The spin of five strongly repelling electrons on a seven-site cluster with 14 bonds

The seven sites have one orbital each, and the 14 bonds are 1–2–…–7, 2–6, 2–7, 3–5, 3–6, 3–7, 4–6, 4–7 and 5–7. The Hamiltonian is H = −t Σ hᵢⱼ + U Σ nᵢ↑nᵢ↓, where hᵢⱼ = Σσ (c†ᵢσ cⱼσ + h.c.) hops along a bond. Here t = 1, so energies are in units of t.

This finite Hubbard model holds five electrons, and E(S) is its lowest energy with total spin S. Which spin does the ground state have at large U, and from which U on can that be proved?

Each U that suffices for the proof is rounded up, as are bounds marked ≤. Ratios come from the printed numbers.

The one-electron levels are −4.4495, −1, 0.4495, 1 (three times) and 2. The fully polarized state fills the lowest five, for an energy of −3.0000 at any U. Let T be the hopping, P project on states with no doubly occupied site, and Q = 1 − P. At U = ∞ only PTP is left.

S | multiplets in P | in Q | lowest of T | lowest of PTP
1/2 | 105 | 385 | −10.4495 | −4.7785
3/2 | 84 | 140 | −8.4495 | −4.6674
5/2 | 21 | 0 | −3.0000 | −3.0000

The doublet wins at U = ∞, and since that state feels no repulsion, its energy E* ≈ −4.7785 is an upper bound at every U. For another spin, let γ be the height of PTP above E*, and κ the depth of T below E*, so that Q(H − E*)Q ≥ U − κ. With B = QTP, the Schur complement shows that this spin lies above E* once U > κ + ‖B(PTP − E*)⁻¹B†‖, and more crudely once U > κ + ‖B‖²/γ. For S = 3/2 the crude value is about 3.6710 + 20.20/0.1111. Keeping all of QHQ gives the exact U at which the spin passes E*. Each value is rounded up and verified (0.03 s in all), and covers every larger U. S = 5/2 has no states in Q, and stays above E*.

S | κ | γ | ‖B‖² | U that suffices: crude | with the resolvent | with all of QHQ
3/2 | 3.6710 | 0.1111 | 20.20 | 186 | 182 | 175

So the ground state is a doublet for every U ≥ 175. The crude test asks for 1.06 times that, and the resolvent for 1.04 times. The doublet's own energy is lower at finite U, and an upper bound found at one U holds for all smaller U. Using it in place of E* extends the proof a step at a time.

from U | E(1/2) ≤ | first other spin to reach it | proved down to U
175 | −4.9085 | 3/2 | 78.9
78.9 | −5.0613 | 3/2 | 47.1
47.1 | −5.2406 | 3/2 | 31.3
31.3 | −5.4520 | 3/2 | 21.9
21.9 | −5.7020 | 3/2 | 15.7
15.7 | −5.9988 | 3/2 | 11.3
11.3 | −6.3553 | 3/2 | 7.89
7.89 | −6.8115 | 3/2 | 5.12

Together these prove S = 1/2 for all U ≥ 5.12, where we stop. Uncertified values of E(S) − E*, for the spins that depend on U, are:

U | S = 1/2 | S = 3/2
5 | −2.689 | −2.056
10 | −1.725 | −1.333
20 | −0.998 | −0.735
50 | −0.437 | −0.261
100 | −0.225 | −0.080
200 | −0.114 | 0.014
500 | −0.046 | 0.072

Other electron numbers N < 7 go the same way. Near ties at U = ∞ are left undecided.

N | E* | other S | κ | γ | ‖B‖² | U with the resolvent | with all of QHQ
2 | −7.1013 (S = 0) | 1 | −1.6518 | 1.6518 | 0.00 | 0 | 0
3 | −7.5994 (S = 1/2) | 3/2 | −2.5994 | 2.5994 | 0.00 | 0 | 0
4 | −6.6097 (S = 0) | 1 | 2.8398 | 0.0133 | 20.42 | 1471 | 1463
4 | the same | 2 | −2.6097 | 2.6097 | 0.00 | 0 | 0
6 | −2.646 (S = 0 or 1, within 0.01) | – | – | – | – | – | –